Bounds on the charge dispersion of a superconducting island with Josephson energy −20 cos φ + cos 2φ − 6 cos 3φ − 0.4 cos 6φ

A superconducting island has H = 4(n − g)² + V in units of its charging energy e²/2C, with V = −20 cos φ + cos 2φ − 6 cos 3φ − 0.4 cos 6φ. The phase φ has period 2π, and n = −i d/dφ counts Cooper pairs, with no cut-off. The offset charge is g. V has a local minimum of −25.4 at φ = 0; a local maximum of 26.6 at φ = π. Bound the charge dispersion, Δ, which is the ground energy at g = ½ minus that at g = 0.

Bounds, including derived ones, are rounded outwards (lower ones down, upper ones up). Percentages and the relative width of Δ's interval come from the printed numbers, and keep two significant digits.

Gauging g away makes ψ periodic at g = 0 and antiperiodic at g = ½. Let E₀ be the lowest periodic level, and E₊ and E₋ the lowest even and odd antiperiodic ones, so that Δ = min(E₊, E₋) − E₀. In z = cos φ, V = −12.8z⁶ + 19.2z⁴ − 24z³ − 5.2z² − 2z − 0.6. Each of these states has the sign of a known function G, so μₜ = ∫zᵗ Gψ dφ are moments of a positive measure (Handy and Bessis). Write (H − E)Gh = GR, with primes for d/dz. Then ∫GRψ = 0 for h = zᵗ is their recursion, and their Hankel minors are nonnegative.
For E₀, with G = 1 and μ₀ = 1:
  R = (4z² − 4)h″ + 4zh′ + (−12.8z⁶ + 19.2z⁴ − 24z³ − 5.2z² − 2z − 0.6 − E)h
  −12.8μₜ₊₆ + 19.2μₜ₊₄ − 24μₜ₊₃ − 5.2μₜ₊₂ − 2μₜ₊₁ + [0.2(20t² − 3) − E]μₜ − 4t(t − 1)μₜ₋₂ = 0
  μ₆ = (−3 − 5E − 10μ₁ − 26μ₂ − 120μ₃ + 96μ₄)/64
  μ₇ = (17μ₁ − 5Eμ₁ − 10μ₂ − 26μ₃ − 120μ₄ + 96μ₅)/64
  μ₈ = (−89 − 15E − 30μ₁ + 76μ₂ − 10Eμ₂ − 380μ₃ + 236μ₄ − 240μ₅)/128
  μ₄μ₆ − μ₅² = (−3μ₄ − 5Eμ₄ − 10μ₁μ₄ − 26μ₂μ₄ − 120μ₃μ₄ + 96μ₄² − 64μ₅²)/64 ≥ 0
For E₊, with G = cos(φ/2) and μ₀ = 1:
  R = (4z² − 4)h″ + (8z − 4)h′ + (−12.8z⁶ + 19.2z⁴ − 24z³ − 5.2z² − 2z + 0.4 − E)h
  −12.8μₜ₊₆ + 19.2μₜ₊₄ − 24μₜ₊₃ − 5.2μₜ₊₂ − 2μₜ₊₁ + [0.4(10t² + 10t + 1) − E]μₜ − 4tμₜ₋₁ − 4t(t − 1)μₜ₋₂ = 0
  μ₆ = (2 − 5E − 10μ₁ − 26μ₂ − 120μ₃ + 96μ₄)/64
  μ₇ = (−20 + 42μ₁ − 5Eμ₁ − 10μ₂ − 26μ₃ − 120μ₄ + 96μ₅)/64
  μ₈ = (−74 − 15E − 110μ₁ + 166μ₂ − 10Eμ₂ − 380μ₃ + 236μ₄ − 240μ₅)/128
  μ₄μ₆ − μ₅² = (2μ₄ − 5Eμ₄ − 10μ₁μ₄ − 26μ₂μ₄ − 120μ₃μ₄ + 96μ₄² − 64μ₅²)/64 ≥ 0
For E₋, with G = sin(φ/2) and μ₀ = 1:
  R = (4z² − 4)h″ + (8z + 4)h′ + (−12.8z⁶ + 19.2z⁴ − 24z³ − 5.2z² − 2z + 0.4 − E)h
  −12.8μₜ₊₆ + 19.2μₜ₊₄ − 24μₜ₊₃ − 5.2μₜ₊₂ − 2μₜ₊₁ + [0.4(10t² + 10t + 1) − E]μₜ + 4tμₜ₋₁ − 4t(t − 1)μₜ₋₂ = 0
  μ₆ = (2 − 5E − 10μ₁ − 26μ₂ − 120μ₃ + 96μ₄)/64
  μ₇ = (20 + 42μ₁ − 5Eμ₁ − 10μ₂ − 26μ₃ − 120μ₄ + 96μ₅)/64
  μ₈ = (−74 − 15E + 50μ₁ + 166μ₂ − 10Eμ₂ − 380μ₃ + 236μ₄ − 240μ₅)/128
  μ₄μ₆ − μ₅² = (2μ₄ − 5Eμ₄ − 10μ₁μ₄ − 26μ₂μ₄ − 120μ₃μ₄ + 96μ₄² − 64μ₅²)/64 ≥ 0

An h with R > 0 contradicts this, and so excludes E. For G = 1 and E = −13,
  h = −z⁴ − z³ − z + 0.1
  h′ = −4z³ − 3z² − 1
  h″ = −12z² − 6z
  R = 12.8z¹⁰ + 12.8z⁹ − 19.2z⁸ + 17.6z⁷ + 27.92z⁶ − 12z⁵ − 48.48z⁴ − 45.6z³ + 49.48z² + 7.4z + 1.24
R is positive for −1 < z < 1, with minimum 0.23 at z ≈ 0.908. Here h changes sign at z ≈ 0.0989. Kept only where h < 0, so that hR < 0, the test function is a trial state of energy below E, so E₀ < −13.
For G = cos(φ/2) and E = −16,
  h = z⁴ + 0.3z² + 0.4z + 0.676
  h′ = 4z³ + 0.6z + 0.4
  h″ = 12z² + 0.6
  R = −12.8z¹⁰ + 15.36z⁸ − 29.12z⁷ − 8.0928z⁶ − 1.52z⁵ + 98.2192z⁴ − 34.904z³ − 40.1952z² + 6.008z + 7.0864
R is positive for −1 < z < 1. As h > 0 too, the local energy E + R/h exceeds E, and E₊ > −16 (Barta).
The table has the best bounds found as more moments are used, each with an exactly checked h. Diagonalization guides the search for E.

moments up to | E₀ | E₊ | E₋ | Δ | seconds
z⁶ | [−25.5, 26.8] | [−24.5, 27.7] | [−24.6, 27.8] | ≤ 53.2 | 0.09
z⁸ | [−19.4, −6.7] | [−18.3, −8.7] | [−10.8, 3.8] | ≤ 10.7 | 0.07
z¹⁰ | [−16.3, −13.6] | [−15.9, −14.1] | [−2.4, 0.6] | ≤ 2.2 | 0.07
z¹² | [−15.32, −14.87] | [−15.23, −14.95] | [−0.74, −0.03] | ≤ 0.37 | 0.1
z¹⁶ | [−15.1067, −15.1014] | [−15.1052, −15.1023] | [−0.3169, −0.3105] | ≤ 0.0044 | 0.2
z²⁰ | [−15.104067, −15.104030] | [−15.103797, −15.103778] | [−0.313221, −0.313172] | [0.000233, 0.000289] | 0.3
z²⁴ | [−15.10404859, −15.10404842] | [−15.103787553, −15.103787479] | [−0.31319384, −0.31319359] | [0.000260867, 0.000261111] | 0.5

The last interval for Δ has a width of 9.3×10⁻⁴ times its midpoint. At g = ½ the ground state is even about φ = 0 in this gauge, and the first excitation energy lies in [14.790593639, 14.790593963].

The same method gives Δ as the capacitance is scaled, with V and the unit of energy kept. The factors 2 and 3 were not tried, as diagonalization gives too small a Δ there. The semiclassical estimate is 2ω exp(−S)/√(eπ), where ω is a well's harmonic quantum and S the action under the barrier at ω/2 above the minimum.

factor | Δ | ω | S | estimate | against the nearer bound
0.5 | [0.017263, 0.017280] | 36.75 | 5.483 | 0.105 | 510% above
1 | [0.000260867, 0.000261111] | 25.98 | 9.876 | 9.14×10⁻⁴ | 250% above